A moment bootstrap for the spinless t–V model on a two-dimensional net with four-rings and four sites per cell at n = 1/2

Spinless fermions move on an infinite two-dimensional lattice with sites A, B, C and D in each cell. Each cell's bonds, with the far end's cell offset in brackets, are of five types:
  α: A–C, B–D
  β: A–D
  γ: B–C
  δ: B–C(1,0), C–B(1,1)
  ζ: C–B(0,1)
Coordination numbers are 2 for A and D, and 5 for B and C.

  H = Σ_bonds [−t T_ij + V q_i q_j],

with T_ij = c†_i c_j + h.c. and q_i = n_i − ½. Here t = 1 and V = 2. There are n = 1/2 fermions per site, or 2 per cell, and e is the ground-state energy per site. Which families of operators raise the lower bound on e most?

Bounds on e are rounded outwards (lower ones down, upper ones up), and a tiny safety margin can shift even round values. Gaps and percentages come from the rounded bounds.

For any operators O_a, the matrix ⟨O_a† O_b⟩ is positive semidefinite. The expectation values (moments) of a ground state averaged over the symmetries of H, particle–hole included, obey this. So the least energy of all symmetric moments that do, and that have the given density, is a lower bound, which a sum of squares certifies. Sites are named by position, so B10 is site B of cell (1,0). The equations of motion
  [c(A00), H] = −[c(C00) + c(D00)] + 2 [q(C00) + q(D00)] c(A00),
  [c(B11), H] = −[c(C00) + c(C10) + c(C11) + c(D11) + c(C21)] + 2 [q(C00) + q(C10) + q(C11) + q(D11) + q(C21)] c(B11)
suggest which O to try.

Positive density matrices on single bonds, kept throughout, give e ≥ −2.6251. At that optimum the amplitudes g = ⟨c†_i c_j⟩ around site B have Σg² = 5 × 0.500² ≈ 1.250, above Pauli's limit ⟨n⟩(1 − ⟨n⟩) = 0.500 × 0.500 ≈ 0.250. Operators are taken from windows: those of radius 0 to 3, counted in bonds, around the site B00 hold 1, 6, 18 and 38 sites. Taking as O every c_i and c†_i in the largest window gives −1.6482. With windows of radius 0, 1, 2 and 3 this bound is −2.6251, −1.8322, −1.6613 and −1.6482.

Upper bounds come from trial states. Uncorrelated sites, filled at random, have energy 0. A Hartree–Fock state (densities that differ by up to 0.85 on equivalent sites) gives e ≤ −1.1666. Separate strips holding 19/21 of the bonds, in matrix-product states of bond dimension 50, give e ≤ −1.1455. A gap is the distance from a lower bound to −1.1666, relative to the energy 1.1666 gained over the uncorrelated sites.

Each round now tries every remaining family and keeps the best. One-site operators fill the window of radius 3, and the others that of radius 2, which has 22 bonds. Here a pair i, j is a bond; a triple i, j, k is any three connected sites; l is two bonds from i. Adjoints are included. The 6-site ρ is the density matrix of the sites A00 B00 C00 D00 C10 B11. A ground state also has ⟨[H, O]⟩ = 0, which is tried for number-conserving O of low degree whose equation needs no new moments. Trials above a size limit were skipped. Each entry is the rise of the rounded lower bound, in percent of the distance 0.4816 from −1.6482 to the upper bound, and 0 stands for anything under 0.05.
family | new moments at first | round 1 | round 2 | round 3 | round 4 | round 5
{n_i, c†_i c_j} | 215 | 55.1 | 3.2 | 1.0 | kept | kept
c_i c_j | 70 | 0 | 0 | 0 | 0 | 0
q_i c_j | 258 | 88.6 | kept | kept | kept | kept
q_i q_j | 66 | 0 | 0 | 0 | 0.1 | 0
c_i c_j c_k | 270 | 0 | 0.6 | 0 | not tried | not tried
c†_i c_l | 502 | 0 | 0 | not tried | not tried | not tried
c_i c_l | 277 | 0 | 0 | 0 | 0 | 0
q_i c_l | 566 | 0 | 4.8 | kept | kept | kept
6-site ρ | 135 | 55.4 | 1.6 | 0.1 | 0.3 | 0.2
⟨[H, O]⟩ = 0 | 0 | no equations | 0.7 | 0.5 | 0.9 | kept
Once q_i c_j is in, the gain from q_i c_l grows from 0% to 4.8%. Once q_i c_j is in, the gain from ⟨[H, O]⟩ = 0 grows from 0% to 0.7%. Most of what 6-site ρ offered in round 1 is also supplied by q_i c_j. Most of what {n_i, c†_i c_j} offered in round 1 is also supplied by q_i c_j.

In the ladder each row adds to those above it. The last columns are some uncertified means at one optimum. Sums and limits use their unrounded values.
added | moments | largest matrix | seconds for this solve alone | lower bound | gap | T_ij on α | q_i q_j on α | T_ij on γ | T_ij on δ | T_ij on ζ | Σg² | Pauli's limit
bonds only | 10 | 2 | <0.1 | −2.6251 | 125% | 1.000 | −0.250 | 1.000 | 1.000 | 1.000 | 1.250 | 0.250
c_i | 51 | 38 | <0.1 | −1.6482 | 41% | 0.432 | −0.250 | 0.181 | 0.435 | 0.417 | 0.193 | 0.250
q_i c_j | 309 | 82 | 0.1 | −1.2216 | 4.7% | 0.332 | −0.174 | 0.214 | 0.265 | 0.258 | 0.091 | 0.250
q_i c_l | 1222 | 174 | 2 | −1.1983 | 2.7% | 0.293 | −0.167 | 0.185 | 0.260 | 0.260 | 0.081 | 0.250
{n_i, c†_i c_j} | 1394 | 174 | 2 | −1.1936 | 2.3% | 0.288 | −0.166 | 0.191 | 0.258 | 0.256 | 0.080 | 0.250
⟨[H, O]⟩ = 0 | 1394 | 174 | 2 | −1.1892 | 1.9% | 0.275 | −0.156 | 0.171 | 0.267 | 0.257 | 0.078 | 0.250
6-site ρ | 1469 | 174 | 2 | −1.1882 | 1.9% | 0.271 | −0.154 | 0.169 | 0.270 | 0.256 | 0.078 | 0.250

From the bound −1.1882 after round 5, leaving out c_i costs 0.0398; q_i c_j costs 0.0203; {n_i, c†_i c_j} costs 0.0069; q_i c_l costs 0.0068; ⟨[H, O]⟩ = 0 costs 0.0038; 6-site ρ costs 0.0010.

The gap 0.0216 of the best bound splits among the terms of H by the difference of their uncertified means:
term | coefficient per site | mean in the bound | in the best trial state | part of the gap
T_ij on α bonds | −0.5 | 0.2711 | 0.2744 | −0.0017
q_i q_j on α bonds | 1 | −0.1544 | −0.1681 | −0.0137
T_ij on β bonds | −0.25 | 0.7003 | 0.6370 | 0.0158
q_i q_j on β bonds | 0.5 | −0.2253 | −0.2254 | −0.0001
T_ij on γ bonds | −0.25 | 0.1691 | 0.1767 | −0.0019
q_i q_j on γ bonds | 0.5 | −0.1783 | −0.1877 | −0.0047
T_ij on δ bonds | −0.5 | 0.2699 | 0.2182 | 0.0259
q_i q_j on δ bonds | 1 | −0.1872 | −0.1918 | −0.0046
T_ij on ζ bonds | −0.25 | 0.2557 | 0.2182 | 0.0094
q_i q_j on ζ bonds | 0.5 | −0.1862 | −0.1918 | −0.0028

Result: −1.1882 ≤ e ≤ −1.1666, a gap of 1.9%.